Magnetization steps of spins 1/2 on a polyhedron of 5 triangles, 3 quadrilaterals and 3 pentagons

All 12 sites have spin s = 1/2. H = Σ J Sᵢ·Sⱼ over 21 bonds:
J = 1 on the path 1–2–…–12, 1–3, 1–10, 2–11, 4–9, 4–10, 4–11, 5–11, 6–8, 7–12, 10–12
Bound the lowest energy E(S) of each total spin. With M the total Sᶻ, which M are provably the ground state's in H − hM?

Bounds on E(S) are rounded outwards (lower ones down, upper ones up), and the largest ε is rounded up. Gaps, steps and percentages come from the printed numbers.

The polarized state has E(6) = 21×0.25 = 5.25. A magnon Σ uᵢS⁻ᵢ lowers this by ε if εuᵢ = Σⱼ J sⱼ(uᵢ − uⱼ). Here Σⱼ J sⱼ is 1.5 on {1,2,3,5…9,12} and 2.5 on {4,10,11}, which leads to ε(ε − 1)(ε² − 3ε + 1)(ε⁴ − (17/2)ε³ + (103/4)ε² − (263/8)ε + 237/16)² = 0. The largest ε is the top root of ε⁴ − (17/2)ε³ + (103/4)ε² − (263/8)ε + 237/16, just under 3.3383 (2-fold). Magnons are bosons whose hard cores and SᶻSᶻ repulsion (J > 0) only raise the energy, so E(6 − k) ≥ 5.25 − 3.3383k, and ε is the saturation field.

For S = 2, split H − M into solvable pieces, whose minima add up to a lower bound. S(A) sums the spins on the sites A, and a ⊗ b → c gives the sizes of two spins and of their sum. M′ is a piece's own M:
  S₁·S₁₀ − M′ is least at 1/2 ⊗ 1/2 → 0: −0.75 − 1×0 = −0.75; likewise S₂·S₁₁ and S₃·S₄
  S₅·S₆ − M′ is least at 1/2 ⊗ 1/2 → 0: −0.75 − 1×0 = −0.75; likewise S₇·S₁₂ and S₈·S₉
  0.5 S(1,2,3)² is least at spin 1/2: 0.5×0.75 = 0.375
  0.5 S(4,5,11)² is least at spin 1/2: 0.5×0.75 = 0.375; likewise S(4,9,10)² and S(10,11,12)²
  0.5 S(6,7,8)² is least at spin 1/2: 0.5×0.75 = 0.375
The pieces' fields total 1 on every site. Subtract the squares' s(s+1) terms, 5.625. The sum is −3×0.75 − 3×0.75 + 0.375 + 3×0.375 + 0.375 − 5.625 = −8.25, so at M = S, E(S) ≥ −8.25 + S.

A moment bound minimizes ⟨H⟩ requiring only ⟨O†O⟩ ≥ 0 for spin polynomials O of a given degree (at degree 3, scalars and vectors on connected sites), and that S² acts as S(S+1) in the moments used. From degree 2 it also uses two facts about a sector's lowest state: ⟨[H, Sᵢ·Sⱼ×Sₖ]⟩ = 0, and ⟨[O, [H, O]]⟩ ≥ 0 for O = Σ c Sᵢ·Sⱼ. At S = 2 the sizes are 16 (<0.1 s), 286 (0.3 s) and 1051 (2 s) moments. Certified bounds on E(S), with the pieces retuned for each S:
S | multiplets | magnons ≥ | pieces ≥ | degree 1 ≥ | degree 2 ≥ | degree 3 ≥ | trial ≤
5 | 11 | 1.911 | 1.562 | −3.555 | 1.895 | 1.911 | 1.912
4 | 54 | −1.427 | −1.625 | −5.814 | −0.804 | −0.641 | −0.589
3 | 154 | −4.765 | −4.250 | −7.584 | −3.048 | −2.871 | −2.781
2 | 275 | −8.104 | −6.250 | −8.878 | −4.717 | −4.540 | −4.389
1 | 297 | −11.442 | −7.250 | −9.717 | −5.690 | −5.528 | −5.401
0 | 132 | −14.780 | −8.250 | −10.126 | −6.070 | −6.006 | −5.998

Relative to the spectrum's width, about 5.25 + 5.998 = 11.248, the worst gaps to the trial energies are 78% for magnons (at S = 0), 20% for pieces (at S = 0), 49% for degree 1 (at S = 5), 2.9% for degree 2 (at S = 2) and 1.3% for degree 3 (at S = 2).

M = S is lowest wherever its trial energy − hS is below the lower bound − hS′ of every other spin S′. That proves these steps below saturation:
  M = 0 between h = 0 and −5.528 + 5.998 = 0.47
  M = 1 between h = −5.401 + 6.006 = 0.605 and −4.54 + 5.401 = 0.861
  M = 2 between h = −4.389 + 5.528 = 1.139 and −2.871 + 4.389 = 1.518
  M = 3 between h = −2.781 + 4.54 = 1.759 and −0.641 + 2.781 = 2.14
  M = 4 between h = −0.589 + 2.871 = 2.282 and 1.911 + 0.589 = 2.5
  M = 5 between h = 1.912 + 0.641 = 2.553 and 5.25 − 1.912 = 3.338
The widest of these, at 5/6 of the full M, spans 24% of the saturation field.